Bounds on the magnetization curve of the spin-1/2 Heisenberg antiferromagnet on the Union Jack lattice with centred triangles, J = (1, 1, 1, 1)

Spins 1/2 sit on the infinite Union Jack lattice with centred triangles. Its 2D cell has six sites (A, B, C1 to C4), and A(1,0) is A shifted by (1,0) cells. Each cell's 18 bonds form four symmetry classes:
class 1, J₁ = 1: A–A(1,0), A–A(0,1) (making a connected net)
class 2, J₂ = 1: A–B, A–B(1,0), A–B(0,−1), A–B(1,−1) (making a connected net)
class 3, J₃ = 1: A–C1, A–C1(1,0), A–C2, A–C2(1,0), A–C3, A–C3(0,−1), A–C4, A–C4(0,−1) (spokes, making a connected net)
class 4, J₄ = 1: B–C1(0,1), B–C2, B–C3, B–C4(−1,0) (spokes, making four-arm stars)
H = Σ J Sᵢ·Sⱼ − h Σ Sᶻᵢ counts each bond once, with ħ = 1. Bound the ground-state energy per site e at every h ≥ 0, and the field h* at which all spins become polarized.

Decimal bounds and ranges are rounded outwards (lower ends down, upper ends up), the cone's coefficient of sin²θ up and its highest h down. Gaps and the trial energy's size come from the rounded bounds.

Let c₁, c₂, c₃, c₄ be the mean of ⟨S·S⟩ over each class, and m that of ⟨Sᶻ⟩, which by site letter is m = (1/6)m(A) + (1/6)m(B) + (2/3)m(C). Then e = (1/3)c₁ + (2/3)c₂ + (4/3)c₃ + (2/3)c₄ − hm. A piece with total spin T has Tᶻ ≤ T, so any rising line under its levels, plotted against T, is an operator inequality in Tᶻ. Averaged over the piece's symmetry copies, it holds for these means in any state. S₁, S₂, … are a piece's spins as listed, and a sum of spins shares its letter with its quantum number.

The bond A–A(1,0) has levels −3/4, 1/4 at T = 0, 1, so c₁ ≥ max[−3/4, 2m(A) − 3/4].
The bond A–B likewise gives c₂ ≥ max[−3/4, m(A) + m(B) − 3/4].
The bond A–C1 likewise gives c₃ ≥ max[−3/4, m(A) + m(C) − 3/4].
The bond B–C1(0,1) likewise gives c₄ ≥ max[−3/4, m(B) + m(C) − 3/4].
(a) On the 5-site piece {A, A(1,0), C1(1,0), B(1,0), C2(1,0)}, K = S₄+S₅, L = S₃+K and T = S₁+S₂+L give 2(S₁·S₂ + S₁·L + S₂·L) + 3S₄·S₅ = T(T+1) − L(L+1) + (3/2)K(K+1) − 15/4. Its lowest level for each T is −15/4, −3/4, 17/4 at T = 1/2, 3/2, 5/2, and Tᶻ averages to 2m(A) + m(B) + 2m(C). So
  2c₁ + 4c₂ + 8c₃ + 3c₄ ≥ max[−15/4, 6m(A) + 3m(B) + 6m(C) − 21/4, 10m(A) + 5m(B) + 10m(C) − 33/4].

Minimizing e under these, with c₁ ≤ 1/4, c₂ ≤ 1/4, c₃ ≤ 1/4, c₄ ≤ 1/4, |m(A)| ≤ 1/2, |m(B)| ≤ 1/2 and |m(C)| ≤ 1/2, gives a broken line:
h | optimal c₁, c₂, c₃, c₄ | optimal m(A), m(B), m(C) | e ≥
0 to 2 | 1/4, 0, −1/4, −3/4 | 0, −1/2, 1/2 | −3/4 − (1/4)h
2 to 6 | 1/4, 1/4, −3/4, 1/4 | −1/2, 1/2, 1/2 | −7/12 − (1/3)h
6 to 10 | 1/4, 0, −1/4, 1/4 | 0, 1/2, 1/2 | −1/12 − (5/12)h
above 10 | 1/4, 1/4, 1/4, 1/4 | 1/2, 1/2, 1/2 | 3/4 − (1/2)h
As e is concave in h, and its slope is at least −1/2, only the corners need proof, each by a positive combination of the inequalities:
  h = 0: e = (1/6)c₄ + (1/6)(2c₁ + 4c₂ + 8c₃ + 3c₄) ≥ −1/8 − 5/8 = −3/4
  h = 2: e = (5/6)(−m(C)) + (1/6)(c₄ − m(B) − m(C)) + (1/9)(2c₁ + 4c₂ + 8c₃ + 3c₄) + (1/18)(2c₁ + 4c₂ + 8c₃ + 3c₄ − 6m(A) − 3m(B) − 6m(C)) ≥ −5/12 − 1/8 − 5/12 − 7/24 = −5/4
  h = 6: e = (1/3)(−m(B)) + (17/6)(−m(C)) + (1/6)(c₄ − m(B) − m(C)) + (1/6)(2c₁ + 4c₂ + 8c₃ + 3c₄ − 6m(A) − 3m(B) − 6m(C)) ≥ −1/6 − 17/12 − 1/8 − 7/8 = −31/12
  h = 10: e = (2/3)(−m(B)) + (29/6)(−m(C)) + (1/6)(c₄ − m(B) − m(C)) + (1/6)(2c₁ + 4c₂ + 8c₃ + 3c₄ − 10m(A) − 5m(B) − 10m(C)) ≥ −1/3 − 29/12 − 1/8 − 11/8 = −17/4

Trial states give upper bounds. In the cone state the spins have azimuth 0° at A, 105° at B, 210° at C1, 210° at C2, 210° at C3, 210° at C4 in every cell, and one polar angle θ. So e ≤ −0.2916 sin²θ + (3/4) cos²θ − (1/2)h cos θ, which is least at cos θ ≈ 0.2400 h, up to 1.
State 1 has A down and the rest up: c₁ = 1/4, c₂ = −1/4, c₃ = −1/4, c₄ = 1/4 and m = 1/3, so e ≤ −1/4 − (1/3)h.
State 2 has all spins up: c₁ = 1/4, c₂ = 1/4, c₃ = 1/4, c₄ = 1/4 and m = 1/2, so e ≤ 3/4 − (1/2)h.

The pieces are added one at a time below. Gaps are relative to 0.291, the size of the trial energy at h = 0. The last column is what the inequalities allow once e is at most the trial energy, before that is rounded.
h | e ≥ from bonds | with (a) | e ≤ | gap | m over its saturated value
0 | −2.250 | −0.750 | −0.291 (cone) | 158% | ≤ 0.77
2 | −2.584 | −1.250 | −0.916 (state 1) | 115% | 0.16 to 0.84
4 | −2.917 | −1.917 | −1.583 (state 1) | 115% | 0.41 to 0.89
6 | −3.584 | −2.584 | −2.250 (state 2) | 115% | 0.50 to 1.00
8 | −4.250 | −3.417 | −3.250 (state 2) | 57% | 0.66 to 1.00

Above h = 10 the lower bound equals the polarized state's energy, so h* ≤ 10. The cone is lower than that state up to h = 4.166. Small tilts εu, with u = 1, 0, 0, 0, 0, 0 on A, B, C1, C2, C3, C4 and reversed with each step along the first or second axis, do better. As Σ(uᵢ − uⱼ)² is 8, 4, 8 and 0 by class, they change a cell's energy by ε²/2 times hΣSᵢuᵢ² − ΣJSᵢSⱼ(uᵢ − uⱼ)² = (1/2)h − 5, which is negative for h < 10. So h* = 10 exactly.